Zero-range trimers of two identical ¹⁶⁸Er bosons and one ¹⁷³Yb atom

Two identical ¹⁶⁸Er bosons and one ¹⁷³Yb atom are at rest in the continuum, with orbital angular momentum L = 0. Units are such that ħ²/2m = 1 and 168/173. The ¹⁶⁸Er–¹⁷³Yb and ¹⁶⁸Er–¹⁶⁸Er pairs have zero-range s-wave forces, which act only while the third particle's wave number q is below Λ = 1. The scattering length is a₁ = −20, −100, −3000, ∞, 5000, 200 or 40 for the first, with a₂ = 30. Enclose the trimers' energies E = −B.

Bounds and ranges are rounded outwards (lower ends down, upper ends up), with λ and each entry of Schur's maximum rounded up. Percentage excesses come from the printed bounds.

Counting levels. Below the dimer threshold, the number of levels under −B equals the number of eigenvalues above 1 of the Skorniakov–Ter-Martirosian kernel K(q, q′) on 0 < q < Λ (Birman–Schwinger). With k = ħ²/2m, a pair ij and its spectator l have kinetic energy κp² + νq², where κ = kᵢ + kⱼ and ν = kₗ + kᵢkⱼ/κ, and d(q) is the pair's inverse scattering amplitude. Passing a particle k from a pair κ to a pair κ′ contributes w/(π sin φ) times the Legendre function Q₀(z) = artanh(1/z), where sin φ = k/√(κκ′) and w counts the exchanges:
¹⁶⁸Er–¹⁷³Yb has κ = 341/173 and ν ≈ 1.493, so d₁(q) = √(0.7573q² + 0.5073B) − 1/a₁;
¹⁶⁸Er–¹⁶⁸Er has κ = 2 and ν ≈ 1.471, so d₂(q) = √(0.7355q² + (1/2)B) − 1/a₂;
w = 1 and sin φ ≈ 0.4927 give K₁₁ ≈ 0.6461 Q₀[((341/173)q² + (341/173)q′² + B)/((336/173)qq′)]/√(d₁(q) d₁(q′));
w = √2 and sin φ ≈ 0.5037 give K₁₂ ≈ 0.8938 Q₀[(2q² + (341/173)q′² + B)/(2qq′)]/√(d₁(q) d₂(q′)).
K is symmetric, and its other blocks vanish. These decimals are rounded, and everything is calculated from the unrounded κ, ν and sin φ.

Scale invariance. At B = 1/a = 0 and without the cut-off, each block multiplies q^(is − 1/2) by 2w sinh(φs)/[s sin 2φ cosh(πs/2)], with q measured in units of √κ. At s = 0 these form the matrix [1.2016, 1.7156; 1.7156, 0], whose top eigenvalue is at most λ = 2.419. It falls to 1 at s₀ ∈ [1.00627, 1.00628], so when every a is infinite there is an Efimov tower, with energy ratios tending to exp(2π/s₀) ≈ 514.9. Since Q₀ is positive and falls as B grows, Schur's test rules out levels below −B if d(q) ≥ λq√(ν/κ) for all q < Λ. Take a₁ = 40, where the threshold is at B ≈ 0.002222. The worst q is Λ, so B ≤ max of κ(λΛ√(ν/κ) + 1/a)² − νΛ², that is of 7.46 and 7.42.

Sharper tests. A trace of K² or K⁴ below 1 also excludes levels. For two-sided bounds, K is interpolated at n Gauss points on each of about 5 panels (more at shallower depths). Analyticity bounds the error in the Hilbert–Schmidt norm by a δ ∝ 3⁻ⁿ, and no eigenvalue moves by more. For the lowest level:
test | B ≥ | B ≤ | its excess over the best lower bound | time
Schur's test | – | 7.46 | 8835% | <0.01 s
tr K² < 1 | – | 0.127 | 52% | 0.05 s
tr K⁴ < 1 | – | 0.0885 | 6.0% | 0.05 s
n = 7, δ ≈ 0.063 | 0.047 | 0.12 | 44% | 0.1 s
n = 10, δ ≈ 0.0024 | 0.0825 | 0.0844 | 1.1% | 0.09 s
n = 14, δ ≈ 2.9×10⁻⁵ | 0.083478 | 0.083501 | 0.014% | 0.1 s
n = 19, δ ≈ 1.2×10⁻⁷ | 0.08348920 | 0.08348945 | 0.00030% | 0.1 s
At that level K's largest eigenvalues in size are about 1.000, −0.507, 0.183, −0.093 and 0.033; all but the 1 are slack in the traces. The leading eigenvector is 66% ¹⁶⁸Er–¹⁷³Yb and 34% ¹⁶⁸Er–¹⁶⁸Er. As the depth below threshold shrinks, the three highest eigenvalues rise (uncertified; the trace runs over all, unrounded):
depth | first | second | third | tr K²
8 | 0.0393 | 0.00013 | 5.5×10⁻⁷ | 0.001937
0.8 | 0.3671 | 0.0193 | 0.00114 | 0.1695
0.08 | 1.004 | 0.1849 | 0.0336 | 1.312
0.008 | 1.579 | 0.5159 | 0.1518 | 3.517
0.0008 | 2.049 | 0.8539 | 0.3044 | 6.452
8×10⁻⁶ | 2.388 | 1.055 | 0.3960 | 9.274
8×10⁻⁸ | 2.421 | 1.071 | 0.4032 | 9.596

The spectrum, with n = 19 (14 for the last column) and up to five levels. Depths are measured from the threshold.
a₁ | threshold B | depths of the levels | any other is shallower than
−20 | 0.002222 | [0.04797, 0.04798] | 2×10⁻⁷
−100 | 0.002222 | [0.06445, 0.06446] | 2×10⁻⁷
−3000 | 0.002222 | [0.06886, 0.06887] | 2×10⁻⁷
∞ | 0.002222 | [0.06902, 0.06903] | 2×10⁻⁷
5000 | 0.002222 | [0.06911, 0.06912] | 2×10⁻⁷
200 | 0.002222 | [0.07137, 0.07138] | 2×10⁻⁷
40 | 0.002222 | [0.08126, 0.08127]; [0.0001057, 0.0001058] | 2×10⁻⁷